Ising triangular-lattice fragment of six spins with a staggered mode

With Pauli matrices X, Y, Z, and no cut-off on the quanta, whose energy is the unit,
H = h + a†a + gV(a + a†), g = 0.2,
h = 0.25(X₁ + X₂ + X₃ + X₄ + X₅ + X₆) + 0.25(Z₁Z₂ + Z₁Z₆ + Z₂Z₃ + Z₂Z₅ + Z₂Z₆ + Z₃Z₄ + Z₃Z₅ + Z₄Z₅ + Z₅Z₆),
V = Z₁ − Z₂ + Z₃ − Z₄ + Z₅ − Z₆.
Enclose the lowest energy E.

Bounds are rounded outwards (lower ones down, upper ones up). Gaps come from the printed numbers.

h has the lowest level −1.875. With |A|² = A†A, dropping |a + gV|² leaves h − 0.04V² ≥ −2.933, where
V² = 6 − 2(Z₁Z₂ − Z₁Z₃ + Z₁Z₄ − Z₁Z₅ + Z₁Z₆ + Z₂Z₃ − Z₂Z₄ + Z₂Z₅ − Z₂Z₆ + Z₃Z₄ − Z₃Z₅ + Z₃Z₆ + Z₄Z₅ − Z₄Z₆ + Z₅Z₆).
The bound ignores the commutators
C = [h, V] = −0.5i(Y₁ − Y₂ + Y₃ − Y₄ + Y₅ − Y₆),
D = [V, C] = −X₁ − X₂ − X₃ − X₄ − X₅ − X₆,
C†C = 1.5 − 0.5(Y₁Y₂ − Y₁Y₃ + Y₁Y₄ − Y₁Y₅ + Y₁Y₆ + Y₂Y₃ − Y₂Y₄ + Y₂Y₅ − Y₂Y₆ + Y₃Y₄ − Y₃Y₅ + Y₃Y₆ + Y₄Y₅ − Y₄Y₆ + Y₅Y₆).

Eigenstates have ⟨[H, Va]⟩ = ⟨(C − V)a − gV²⟩ = 0. Adding cg times this and its adjoint turns the square into |a + g(1 − c)V − gcC|², and leaves h − g²[(1 + c²)V² − c(1 − c)D + c²C†C]. Its lowest level, a lower bound on E for any c, is at least −2.932 at c = 0.01, −2.932 at 0.02, −2.932 at 0.03, −2.932 at 0.05 and −2.939 at 0.1 (near the best of eleven values tried, 30 ms in all). For c = 0.03 the operator is
h − 0.040036V² + 0.001164D − 0.000036C†C = −0.24027 + 0.248836(X₁ + X₂ + X₃ + X₄ + X₅ + X₆) + 0.000018(Y₁Y₂ − Y₁Y₃ + Y₁Y₄ − Y₁Y₅ + Y₁Y₆ + Y₂Y₃ − Y₂Y₄ + Y₂Y₅ − Y₂Y₆ + Y₃Y₄ − Y₃Y₅ + Y₃Y₆ + Y₄Y₅ − Y₄Y₆ + Y₅Y₆) + 0.330072(Z₁Z₂ + Z₁Z₆ + Z₂Z₃ + Z₂Z₅ + Z₃Z₄ + Z₄Z₅ + Z₅Z₆) − 0.080072(Z₁Z₃ − Z₁Z₄ + Z₁Z₅ + Z₂Z₄ − Z₃Z₆ + Z₄Z₆) + 0.169928(Z₂Z₆ + Z₃Z₅).

The adiabatic bound works with the coordinate q = (a + a†)/2 instead. The zero-point energy of an oscillator of frequency κ gives a†a ≥ (1 − κ²)q² − (1 − κ)/2, and what is left can be minimized at each q. The lowest level of h + 0.4qV is concave in q, so it lies above its chords, and its slope is at most 2.4 in size. At q = 0, ±0.2, …, ±1.4 it is at least −1.876, −2.152, −2.555, −2.986, −3.431, −3.884, −4.342, −4.804. With κ = 0.2 the worst piece is −1.594 − 2.29q + 0.96q² − 0.4, at q ≈ 1.193, so E ≥ −3.360. A finer and wider grid gives −3.360 at κ = 0.2, and a coherent state at q = 1.15 gives E ≤ −2.904.

Ritz gives −2.393 with 1 quantum, −2.683 with 2, −2.882 with 4 and −2.913960 with 8. From below, E ≥ x if every 64×64 pivot Fₙ = h + n − x − (n + 1)g²VFₙ₊₁⁻¹V is positive, where a completed square shows Fₙ ≥ n/2 for large n. With that and Ritz at 20 quanta, E is in [−2.9140418, −2.9140417] (0.1 s). Relative to the shift from h's level (≈ 1.04) the gaps are 1.8% (square), 1.7% (commutator) and 43% (adiabatic).

uncertified means | h | V² | D | C†C
lowest level at c = 0 | −1.63 | 32.56 | 2.02 | 1.23
at c = 0.03 | −1.63 | 32.60 | 2.01 | 1.23
Ritz state, with ⟨a†a⟩ ≈ 1.3 | −1.60 | 33.08 | 1.82 | 1.41

As g varies, with the lower bounds on the left:
g | square | commutator (c) | adiabatic (κ) | E | coherent state
0.05 | −1.914 | −1.913 (0.1) | −2.030 (0.8) | [−1.909, −1.908] | −1.875
0.1 | −2.060 | −2.058 (0.05) | −2.333 (0.5) | [−2.044, −2.043] | −1.997
0.15 | −2.387 | −2.386 (0.05) | −2.765 (0.3) | [−2.367, −2.366] | −2.345
0.2 | −2.933 | −2.932 (0.03) | −3.360 (0.2) | [−2.915, −2.914] | −2.904
0.3 | −4.635 | −4.634 (0.02) | −5.098 (0.1) | [−4.621, −4.620] | −4.615
0.4 | −7.104 | −7.103 (0.01) | −7.580 (0.05) | [−7.093, −7.092] | −7.090